Proving the ground-state spin of a Möbius ladder with 3 rungs as a site energy varies

The six sites have one orbital each, and the nine bonds are 1–2–3–4–5–6, 1–4, 1–6, 2–5 and 3–6. The Hamiltonian is H = −t Σ hᵢⱼ + U Σ nᵢ↑nᵢ↓, where hᵢⱼ = Σσ (c†ᵢσ cⱼσ + h.c.) hops along a bond. Here t = 1 and U = 8, so energies are in units of t.

Let H(λ) be this Hamiltonian with the energy of sites 1, 2 and 3 raised by λ. E(S) is the finite model's lowest energy with five electrons and total spin S. Which spin is lowest at each point of 0 ≤ λ ≤ 1?

Lower bounds are rounded down (after a tiny safety margin that can shift even round values), intervals where the spin is proved are rounded inwards, and those that contain a crossing outwards. Percentages come from the printed intervals.

Values on a grid prove nothing in between, but each E is a minimum of functions linear in λ, and so is concave. It therefore lies above the chord through any two lower bounds, between their points, and below the straight line ⟨H(λ)⟩ of any one trial state, whose slope is that state's occupation of the shifted sites. The lower bounds below come from verified Cholesky factorizations (the numbers of multiplets are 210 for S = 1/2 and 84 for S = 3/2; 0.1 s in all), and the lines from the lowest state at each point, rounded upwards.

λ | E(1/2) ≥ | line above E(1/2) | E(3/2) ≥ | line above E(3/2) | other spins ≥
0 | −3.3900 | −3.3899 + 2.3824λ | −3.4565 | −3.4564 + 2.5524λ | −3.0001
0.32 | −2.6973 | −3.382 + 2.1399λ | −2.6988 | −3.4462 + 2.3359λ | −2.2081
0.4 | −2.5265 | −3.3783 + 2.1298λ | −2.5126 | −3.4406 + 2.3204λ | −2.0126
1 | −1.2669 | −3.3401 + 2.0734λ | −1.1529 | −3.3679 + 2.2151λ | −0.5769

The lines above E(1/2) from λ = 0.4 and 1 meet at λ ≈ 0.6773, at a height of −1.9358. The nearest rival chord, under E(3/2), is at −1.8842 there and clears both ends too, so S = 1/2 on that whole interval. Between λ = 0.32 and 0.4, the chord under E(1/2) minus the line −3.4462 + 2.3359λ above E(3/2) goes from 0.001412 to −0.01466, which gives S = 3/2 from 0.32 up to 0.3270. Between λ = 0.4 and 0.32, the chord under E(3/2) minus the line −3.3783 + 2.1298λ above E(1/2) goes from 0.01378 to −0.002036, which gives S = 1/2 from 0.4 down to 0.331. The points were chosen one at a time, each near the middle of a long stretch that was still open. Using every interval's chords and the lines from its two ends, they decide this much:

point added | proved | share of the range left open
0 and 1 | S = 3/2 on (0, 0.15); S = 1/2 on (0.51, 1) | 36%
0.4 | S = 3/2 on (0, 0.313); S = 1/2 on (0.341, 1) | 2.8%
0.32 | S = 3/2 on (0, 0.327); S = 1/2 on (0.3284, 1) | 0.14%

The quartet and the doublet cross somewhere in 0.3270 ≤ λ ≤ 0.3284. At λ = 0.32 their lines' slopes are 2.3359 and 2.1399, so raising λ favours the doublet.